Exactly solvable pieces for the spin-5/2 Heisenberg model on the dice lattice

Spins 5/2 sit on the infinite dice lattice (the dual of the tiling 3.6.3.6). Its 2D cell has three sites (A, B1, B2), and B1(1,0) is B1 shifted by (1,0) cells. Each cell's six bonds are equivalent, with J = 1: A–B1, A–B1(1,0), A–B1(0,1), A–B2, A–B2(−1,0), A–B2(0,−1).
H = Σ J Sᵢ·Sⱼ counts each bond once, with ħ = 1. Bound the ground-state energy per site, e.

Decimal bounds are rounded outwards (lower ones down, upper ones up). Gaps and percentages come from the printed numbers.

Let c be the mean of ⟨S·S⟩ over the bonds. There are 2 bonds per site, so e = 2c. An operator inequality on a small piece, averaged over its symmetry copies, constrains c in any state. Minimizing e under such constraints gives a lower bound. A piece's sites are numbered as listed, and a sum of spins shares its letter with its quantum number.

Single bonds allow −35/4 ≤ c ≤ 25/4, so e ≥ −35/2, with the optimum c = −35/4.

Stars.
(a) On the six-arm star {A, B1, B2, B1(1,0), B1(0,1), B2(−1,0), B2(0,−1)}, K = S₂+…+S₇ and T = S₁+K give S₁·K = (1/2)T(T+1) − (1/2)K(K+1) − 35/8, with minimum −40 at (K, T) = (15, 25/2) (next −75/2 at (14, 23/2), then −35 at (13, 21/2)). Its six bonds give 6c ≥ −40, which the last optimum's −105/2 violates.
By (a), e = (1/3)(6c) ≥ −40/3, now at c = −20/3.

Complete multipartite pieces.
(b) On the square {A, A(1,0), B2, B1(1,0)} (opposite corners first), K = S₁+S₂, L = S₃+S₄ and T = K+L give K·L = (1/2)T(T+1) − (1/2)L(L+1) − (1/2)K(K+1), with minimum −30 at (K, L, T) = (5, 5, 0) (next −29 at (5, 5, 1)). Its four bonds give 4c ≥ −30, which the last optimum's −80/3 satisfies.
They gain nothing, as c = −20/3 still satisfies the one inequality kept for these pieces.

Trial states give upper bounds.
Put B1 and B2 down and A up in every cell. Then 6 of 6 bonds are antiparallel, so c = −25/4 and e ≤ −25/2 = −12.5.
On each antiparallel bond, with i up and j down, now apply exp(−2iθ SˣᵢSʸⱼ), and write s = sin θ, u = cos θ. These gates commute, and a partner of spin S shortens a site's mean spin by u^(2S). Summing 2S over a site's partners gives m = 30 (A) and 15 (B1, B2). With g = uᵐ⁻¹, a gated bond's ⟨S·S⟩ is multiplied by gᵢgⱼ + s(gᵢ + gⱼ):
  c = −(25/4)u⁴³ − (25/4)su¹⁴ − (25/4)su²⁹
At s = 0.05, c ≈ −6.53097 and e ≤ −13.0619.

Each row keeps the pieces above it, except in the last column. Gaps run from the exact fractions above to the −13.0619 of the gated state, relative to its magnitude.
pieces added | inequalities kept for these pieces (the strongest for each left side) | e ≥ | gap | e ≥ from these and single bonds
single bonds | 2 | −17.5000 | 34% | −17.5000
stars | 1 | −13.3334 | 2.1% | −13.3334
complete multipartite pieces | 1 | −13.3334 | 2.1% | −15.0000
The last column also rests on:
  for complete multipartite pieces, e = (1/2)(4c) ≥ −15

So −13.3334 ≤ e ≤ −13.0619.